Enclosing the natural occupation numbers of HSF

HSF lies in the yz plane, with z pointing from S to F and H on the +y side. It has S–H = 1.36 Å, S–F = 1.65 Å and ∠HSF = 96°. Ĥ is the Coulomb Hamiltonian of 14 electrons (12 more are frozen) in 9 orbitals: 6a′² 7a′² 8a′² 2a″² 9a′² 10a′² 3a″² of Hartree–Fock (RHF) in cc-pVDZ, and the 2 virtual combinations closest to the STO-3G space. Its rounded integrals define a finite-basis problem, not the continuum one. Energies are in mEh, with totals counted from E(RHF) = −497.505 Eh. The Fock levels are 6a′ −1594 (90% on F), 7a′ −977 (69% on S), 8a′ −695 (68% on F), 2a″ −675 (91% on F), 9a′ −652 (74% on F), 10a′ −518 (59% on S), 3a″ −394 (91% on S), 11a′ 244 (72% on S) and 12a′ 375. Percentages are uncertified weights of orbitals on atoms and, below, of vectors in excitations i → a of the RHF determinant (only the largest are listed).

ψ is the lowest of 302 ¹A′ states (in Cs), and n₁ ≥ … ≥ n₉ are the eigenvalues of its spin-summed one-electron density matrix. Given sharp floors L under its energy and β under the next level, bound them from the energies E and occupations of trial states φ: the normalized Møller–Plesset wavefunctions through a given order. Bounds are rounded outwards. Widths are taken from the printed bounds; other table entries, intermediate steps and diagnostics use unrounded values.

As an exception, sums of occupations come from their rounded bounds. The margin (±) from Weyl's inequality is rounded up.

The second ¹A′ level (62% 10a′ → 11a′), rounded down, is β = 312. A verified Cholesky factorization of Ĥ − β plus a rank-one term proves that only ψ lies below it (this step needs the whole matrix, and is not timed below). A converged Temple bound gives L ≈ −44.6081. By Eckart, the angle between φ and ψ has sin²θ ≤ (E − L)/(β − L). Half of any orbital's occupation is a probability, sin²α, and no measurement separates two states by more than their angle, so α moves by at most θ. By min–max this holds for each n_k.

Order 2 lies 0.95022 above L, so θ ≤ arcsin √(0.95022/356.608) ≈ 0.05165. Its n₈ = 0.0305 has α = 0.1239, so ψ's lies between 2 sin²(0.1239 − θ) and 2 sin²(0.1239 + θ), in [0.010, 0.061]. Its n₇ = 1.9747 has α = 1.4580, so ψ's lies between 2 sin²(1.4580 − θ) and 2 sin²(1.4580 + θ), in [1.946, 1.993]. Weyl's inequality with the trace distance gives only n₈ = 0.0305 ± 0.104, which does not even prove it positive. The last column divides by the uncertified true n₈ = 0.0395.
φ | dimension | ms to find φ | E − L | θ ≤ | true θ (uncertified) | n₇ of φ | of ψ | n₈ of φ | of ψ | width/n₈
RHF | 1 | <0.1 | 44.6 | 0.362 | 0.19 | 2 | [1.749, 2] | 0 | [0, 0.251] | 6.4
order 1 | 76 | 0.4 | 5.62 | 0.126 | 0.073 | 1.9851 | [1.911, 2] | 0.0188 | [0, 0.098] | 2.5
order 2 | 302 | 0.6 | 0.950 | 0.0517 | 0.031 | 1.9747 | [1.946, 1.993] | 0.0305 | [0.010, 0.061] | 1.3
order 3 | 302 | 0.8 | 0.177 | 0.0223 | 0.014 | 1.9696 | [1.957, 1.980] | 0.0358 | [0.024, 0.049] | 0.63
order 4 | 302 | 0.9 | 0.0348 | 0.00988 | 0.0060 | 1.9674 | [1.962, 1.973] | 0.0380 | [0.032, 0.044] | 0.30
order 6 | 302 | 1 | 0.00161 | 0.00213 | 0.0012 | 1.9661 | [1.9649, 1.9672] | 0.0393 | [0.0380, 0.0405] | 0.063
order 8 | 302 | 1 | 0.000114 | 0.000565 | 0.00029 | 1.9658 | [1.96553, 1.96612] | 0.0395 | [0.03916, 0.03980] | 0.016

With order 8's θ ≤ 0.000565:
occupation | φ's natural orbital | in φ | α | in ψ
n₁ | 99% 2a″ | 1.99978 | 1.56033 | [1.999756, 1.999805]
n₂ | 92% 6a′ | 1.99975 | 1.55955 | [1.999720, 1.999772]
n₃ | 58% 8a′ | 1.99875 | 1.54578 | [1.99869, 1.99881]
n₄ | 99% 3a″ | 1.99826 | 1.54127 | [1.99818, 1.99833]
n₅ | 85% 7a′ | 1.99543 | 1.52295 | [1.99531, 1.99554]
n₆ | 67% 10a′ | 1.97531 | 1.45947 | [1.97506, 1.97557]
n₇ | 60% 9a′ | 1.96583 | 1.43971 | [1.96553, 1.96612]
n₈ | 96% 11a′ | 0.03948 | 0.14097 | [0.03916, 0.03980]
n₉ | 96% 12a′ | 0.02742 | 0.11736 | [0.02715, 0.02769]

The weak occupations, from n₈ on, add up to [0.0663, 0.0675], while 14 less the others gives [0.0660, 0.0678]. Between 0.02 and 1.98, a common rule for choosing active orbitals, lie n₆ to n₉, and provably no others. Lowering L by 0.1 would widen n₈ to [0.030, 0.050], by 1 to [0.015, 0.075] and by 10 to [0, 0.183].

Varying S–H, with new orbitals, order 8 gives:
S–H | E − L | β − L | θ ≤ | n₇ of φ | of ψ | n₈ of φ | of ψ
1.20 Å | 5.82×10⁻⁵ | 361 | 0.000402 | 1.9662 (9a′) | [1.96596, 1.96638] | 0.0392 (11a′) | [0.03893, 0.03939]
1.36 Å | 0.000114 | 357 | 0.000565 | 1.9658 (9a′) | [1.96553, 1.96612] | 0.0395 (11a′) | [0.03916, 0.03980]
1.60 Å | 0.000530 | 345 | 0.00124 | 1.9506 (10a′) | [1.9498, 1.9515] | 0.0531 (11a′) | [0.0522, 0.0539]
1.80 Å | 0.00192 | 329 | 0.00242 | 1.9169 (10a′) | [1.9149, 1.9189] | 0.0878 (11a′) | [0.0858, 0.0898]
2.20 Å | 0.0138 | 292 | 0.00689 | 1.8063 (10a′) | [1.798, 1.815] | 0.2003 (11a′) | [0.192, 0.209]